Shifting the density of four strictly correlated dipoles on 8 sites of a square lattice

A finite lattice model has four dipoles, at most one per site. The sites are A (0,0), B (0,1), C (0,2), D (5,0), E (6,0), F (4,1), G (5,1), H (6,1):

  A         D E
  B       F G H
  C

The dipolar pair energy 200/r³ is rounded to w = 200, 71, 25, 18, 3, 3, 2, 2, 1, 1, 1, 1 at squared distances r² = 1, 2, 4, 5, 16, 17, 25, 26, 29, 36, 37, 40. For 0 ≤ x ≤ 0.85 the mean occupations are ρ = A 0.1 + x, B 0.4, C 0.1 + x, D 0.85 − x, E 0.45, F 1 − x, G 0.65, H 0.45. A plan is a mixture of configurations (lists of occupied sites) with these means, and V(x) is the least mean repulsion of any plan.

The pair energies are
    B   C D   E  F   G   H
A 200  25 2   1  3   2   1
B     200 2   1  3   2   1
C         1   1  3   2   1
D           200 71 200  71
E               18  71 200
F                  200  25
G                      200

Lower bounds. For a potential u on the sites, let c be the least of repulsion minus summed u over the 70 configurations. Averaging over a plan gives V(x) ≥ c + Σ u_i ρ_i(x), a line of slope u_A + u_C − u_D − u_F. Each u below is optimal at the stated x, and a configuration that attains c is in brackets.
1. At x = 0, u = (1, 1, 0, 466, 283, 292, 595, 290) has c = 478 − 1354 = −876 (ADFG) and Σuρ = 1333.2 − 757x, so V ≥ 457.2 − 757x.
2. At x = 0.85, u = (195, 370, 195, 43, 41, 0, 173, 170) has c = 431 − 933 = −502 (ABCG) and Σuρ = 430.95 + 347x, so V ≥ −71.05 + 347x.
3. Lines 1 and 2 cross at x ≈ 0.48, where u = (1, 1, 0, 190, 60, 193, 441, 189) has c = 232 − 632 = −400 (ACDG) and Σuρ = 753.7 − 382x, so V ≥ 353.7 − 382x.
4. Lines 1 and 3 cross at x ≈ 0.28, where u = (1, 1, 0, 374, 244, 193, 496, 244) has c = 232 − 871 = −639 (ACDG) and Σuρ = 1053.4 − 566x, so V ≥ 414.4 − 566x.
5. Lines 2 and 3 cross at x ≈ 0.58, where u = (154, 329, 154, 94, 0, 133, 306, 129) has c = 431 − 943 = −512 (ABCG) and Σuρ = 632.25 + 81x, so V ≥ 120.25 + 81x.
6. Lines 1 and 4 cross at x ≈ 0.22, where u = (1, 1, 0, 427, 244, 246, 549, 244) has c = 232 − 977 = −745 (ACDG) and Σuρ = 1185.9 − 672x, so V ≥ 440.9 − 672x.
7. Lines 3 and 4 cross at x ≈ 0.33, where u = (1, 1, 0, 245, 115, 193, 496, 244) has c = 232 − 742 = −510 (ACDG) and Σuρ = 885.7 − 437x, so V ≥ 375.7 − 437x.
8. Lines 3 and 5 cross at x ≈ 0.50, where u = (115, 290, 115, 55, 0, 133, 306, 129) has c = 277 − 711 = −434 (ABEG) and Σuρ = 575.7 + 42x, so V ≥ 141.7 + 42x.
9. Lines 2 and 5 cross at x ≈ 0.72, where u = (154, 329, 154, 94, 0, 51, 224, 129) has c = 431 − 861 = −430 (ABCG) and Σuρ = 496.95 + 163x, so V ≥ 66.95 + 163x.
10. Lines 1 and 6 cross at x ≈ 0.19, where u = (1, 1, 0, 466, 283, 285, 588, 283) has c = 476 − 1338 = −862 (ADEG) and Σuρ = 1318.5 − 750x, so V ≥ 456.5 − 750x.

Upper bounds. At both ends, and wherever the highest line changes, a plan attains it:
x = 0: 0.3 DEFG + 0.25 BDFH + 0.15 BEFG + 0.1 ADFG + 0.1 CDFH + 0.1 DFGH costs 0.3·760 + 0.25·173 + 0.15·295 + 0.1·478 + 0.1·172 + 0.1·767 = 457.2.
Lines 1 and 10, x = 0.7/7 = 0.1: 0.2 CDFH + 0.2 DEFG + 0.15 BDFH + 0.15 BEFG + 0.1 ADFG + 0.1 AEFG + 0.1 BDGH costs 0.2·172 + 0.2·760 + 0.15·173 + 0.15·295 + 0.1·478 + 0.1·295 + 0.1·476 = 381.5.
Lines 10 and 6, x = 15.6/78 = 0.2: 0.3 CDFH + 0.2 AEFG + 0.15 BEFG + 0.1 ADFG + 0.1 BDEG + 0.1 BDGH + 0.05 BDFH costs 0.3·172 + 0.2·295 + 0.15·295 + 0.1·478 + 0.1·476 + 0.1·476 + 0.05·173 = 306.5.
Lines 6 and 4, x = 26.5/106 = 0.25: 0.25 AEFG + 0.25 CDFH + 0.15 BEFG + 0.1 ACDG + 0.1 BDFH + 0.1 BDGH + 0.05 BDEG costs 0.25·295 + 0.25·172 + 0.15·295 + 0.1·232 + 0.1·173 + 0.1·476 + 0.05·476 = 272.9.
Lines 4 and 7, x = 38.7/129 = 0.3: 0.2 AEFG + 0.2 CDFH + 0.15 BDFH + 0.15 BEFG + 0.1 ACDG + 0.1 ACEG + 0.1 BDGH costs 0.2·295 + 0.2·172 + 0.15·173 + 0.15·295 + 0.1·232 + 0.1·102 + 0.1·476 = 244.6.
Lines 7 and 3, x = 22/55 = 0.4: 0.25 BDFH + 0.2 ACEG + 0.15 BEFG + 0.1 ACDG + 0.1 ACGH + 0.1 AEFG + 0.1 CDFH costs 0.25·173 + 0.2·102 + 0.15·295 + 0.1·232 + 0.1·231 + 0.1·295 + 0.1·172 = 200.9.
Lines 3 and 8, x = 212/424 = 0.5: 0.4 ACEG + 0.35 BDFH + 0.1 ACFG + 0.1 ACGH + 0.05 BEFG costs 0.4·102 + 0.35·173 + 0.1·235 + 0.1·231 + 0.05·295 = 162.7.
Lines 8 and 5, x = 21.45/39 = 0.55: 0.4 ACEG + 0.3 BDFH + 0.1 ACFG + 0.1 ACGH + 0.05 ABEG + 0.05 BCFH costs 0.4·102 + 0.3·173 + 0.1·235 + 0.1·231 + 0.05·277 + 0.05·233 = 164.8.
Lines 5 and 9, x = 53.3/82 = 0.65: 0.4 ACEG + 0.2 BDFH + 0.1 ABCG + 0.1 ACFH + 0.1 ACGH + 0.05 ABEG + 0.05 BCFH costs 0.4·102 + 0.2·173 + 0.1·431 + 0.1·58 + 0.1·231 + 0.05·277 + 0.05·233 = 172.9.
Lines 9 and 2, x = 138/184 = 0.75: 0.3 ACEG + 0.15 ABEG + 0.15 BCFH + 0.1 ABCG + 0.1 ACDH + 0.1 ACFH + 0.1 ACGH costs 0.3·102 + 0.15·277 + 0.15·233 + 0.1·431 + 0.1·101 + 0.1·58 + 0.1·231 = 189.2.
x = 0.85: 0.4 ACEG + 0.2 ABCH + 0.1 ABCG + 0.1 ACFH + 0.1 ACGH + 0.05 ABEG + 0.05 BCFH costs 0.4·102 + 0.2·428 + 0.1·431 + 0.1·58 + 0.1·231 + 0.05·277 + 0.05·233 = 223.9.
Mixing neighbouring plans attains it in between, so V is exact throughout. Its greatest sag below its end-to-end chord is 157.26, and relative to that the largest gap was 48% with 2 lines, 23% with 3 or 4, 3.6% with 5 to 8 and 0.41% with 9.

At a kink two potentials are optimal, so their difference stops a combination of counts n from fluctuating:
x | slope | in every optimal plan
0.1 | −757 → −750 | n(FGH) = 2
0.2 | −750 → −672 | n(ABC) = 1
0.25 | −672 → −566 | n(DFG) = 2
0.3 | −566 → −437 | n(DE) = 1
0.4 | −437 → −382 | n(ABCF) = 2
0.5 | −382 → 42 | 349n(B) + 175n(C) + 174n(A) − 75n(DG) = 274, and also n(AB) = 1
0.55 | 42 → 81 | n(ABCD) = 2
0.65 | 81 → 163 | n(FG) = 1
0.75 | 163 → 347 | n(DFG) = 1
For any bias b between −382 and 42, V(x) − bx is least at x = 0.5.